Anisotropic chiral Rabi model: which of two sectors lies lower

A doublet (σz = ±1, σ₊ = σ₋† = |↑⟩⟨↓|) couples to untruncated oscillators a and b. In units of a's quantum,
H = a†a + 0.75b†b + 0.25σz + (aσ₊ + a†σ₋) + 0.4(b†σ₊ + bσ₋).
E₁ is the lowest energy among the states that H connects to |0,0,↓⟩ (no quanta in a, none in b), and E₂ the same for |0,0,↑⟩. Enclose E₂ − E₁.

Bounds are rounded outwards (lower ones down, upper ones up), and pivots are rounded down. Gaps come from the printed numbers.

First sector. aσ₊ annihilates |0,0,↓⟩, and b†σ₊ and a†σ₋ alternately generate |0,0,↓⟩, |0,1,↑⟩, |1,1,↓⟩, |1,2,↑⟩, |2,2,↓⟩, …. In this chain d(n) = ⟨n|H|n⟩ and β(n) = ⟨n−1|H|n⟩², counting sites from 0.
|j,j,↓⟩: d(2j) = j + 0.75j − 0.25 = 1.75j − 0.25, β(2j) = j.
|j,j+1,↑⟩: d(2j+1) = j + 0.75(j+1) + 0.25 = 1.75j + 1, β(2j+1) = 0.16(j+1).
Thus d = −0.25, 1, 1.5, 2.75, 3.25, 4.5, 5, 6.25, … and β = 0, 0.16, 1, 0.32, 2, 0.48, 3, 0.64, ….

Second sector. bσ₋ annihilates |0,0,↑⟩, and a†σ₋ and b†σ₊ alternately generate |0,0,↑⟩, |1,0,↓⟩, |1,1,↑⟩, |2,1,↓⟩, |2,2,↑⟩, ….
|j,j,↑⟩: d(2j) = j + 0.75j + 0.25 = 1.75j + 0.25, β(2j) = 0.16j.
|j+1,j,↓⟩: d(2j+1) = (j+1) + 0.75j − 0.25 = 1.75j + 0.75, β(2j+1) = j+1.
Thus d = 0.25, 0.75, 2, 2.5, 3.75, 4.25, 5.5, 6, … and β = 0, 1, 0.16, 2, 0.32, 3, 0.48, 4, ….

In the second sector, ψ = (50, −41, 9, −4) has Σψ² = 4278 and Σdψ² = 625 + 1260.75 + 162 + 40 = 2087.75, and the links subtract 2(2050√1 + 369√0.16 + 36√2) ≥ 4497, so ⟨H⟩ ≤ (2087.75 − 4497)/4278 ≤ −0.563. For any weight q > 0, a link can lower the energy by at most qψ(n)² + (β/q)ψ(n−1)², by a completed square. So H ≥ diag R, with R(n) = d(n) − q(n) − β(n+1)/q(n+1) and q(0) = 0. In the first sector, q(2j) = 1.6j and q(2j+1) = 1.25(j+1) give
R(2j) = 1.75j − 0.25 − 1.6j − 0.128 = 0.15j − 0.378,
R(2j+1) = 1.75j + 1 − 1.25(j+1) − 0.625 = 0.5j − 0.875.
Beyond site 3, R(n) ≥ R(4) = −0.078 ≥ x = −0.434, so there the pivots of H − x, eliminated inwards by p(n) = d(n) − x − β(n+1)/p(n+1), are at least q(n). From q(4) = 3.2, rounding down:
p(3): 3.184 − 2/3.2 → 2.559
p(2): 1.934 − 0.32/2.559 → 1.808
p(1): 1.434 − 1/1.808 → 0.88
p(0): 0.184 − 0.16/0.88 → 0.002
All are positive, so E₁ ≥ −0.434 > −0.563 ≥ E₂.

Conversely, for E₁, ψ = (20, −9, 5, −1) has Σψ² = 507 and Σdψ² = −100 + 81 + 37.5 + 2.75 = 21.25, and the links subtract 2(180√0.16 + 45√1 + 5√0.32) ≥ 239.65, so ⟨H⟩ ≤ (21.25 − 239.65)/507 ≤ −0.43. For E₂, q(2j) = 1.25j and q(2j+1) = 1.25(j+1) give
R(2j) = 1.75j + 0.25 − 1.25j − 0.8 = 0.5j − 0.55,
R(2j+1) = 1.75j + 0.75 − 1.25(j+1) − 0.128 = 0.5j − 0.628.
Beyond site 3, R(n) ≥ R(5) = 0.372 ≥ x = −0.565, and from q(4) = 2.5:
p(3): 3.065 − 0.32/2.5 → 2.937
p(2): 2.565 − 2/2.937 → 1.884
p(1): 1.315 − 0.16/1.884 → 1.23
p(0): 0.815 − 1/1.23 → 0.001
Hence 0.129 ≤ E₁ − E₂ ≤ −0.43 + 0.565 = 0.135.

With more digits, and the two gaps' sum relative to the splitting of about 0.132:
last site kept | E₁ | E₂ | both gaps/splitting | decided | time
1 | [−0.446, −0.367] | [−0.582, −0.530] | 0.99 | yes | 5 ms
2 | [−0.4323, −0.4263] | [−0.567, −0.554] | 0.14 | yes | 8 ms
3 | [−0.4321, −0.4308] | [−0.56380, −0.56330] | 0.014 | yes | 5 ms
4 | [−0.431945, −0.431899] | [−0.563650, −0.563583] | 8.6e-4 | yes | 6 ms
5 | [−0.4319387, −0.4319335] | [−0.5636338, −0.5636322] | 5.2e-5 | yes | 7 ms
So −0.1317003 ≤ E₂ − E₁ ≤ −0.1316935 from the last row, against 0.5 without the coupling. The last row's upper states have ⟨a†a⟩ ≈ 0.0526, ⟨b†b⟩ ≈ 0.217 and ⟨σz⟩ ≈ −0.670, against ⟨a†a⟩ ≈ 0.415, ⟨b†b⟩ ≈ 0.0216 and ⟨σz⟩ ≈ 0.213 (uncertified).

With the couplings scaled by λ:
λ | E₂ − E₁
0.25 | [0.403, 0.404]
0.5 | [0.219, 0.220]
0.75 | [0.0310, 0.0311]
1 | [−0.132, −0.131]
1.25 | [−0.249, −0.248]
1.5 | [−0.315, −0.314]
2 | [−0.348, −0.347]
Both levels are continuous in λ, so they cross between λ = 0.75 and 1.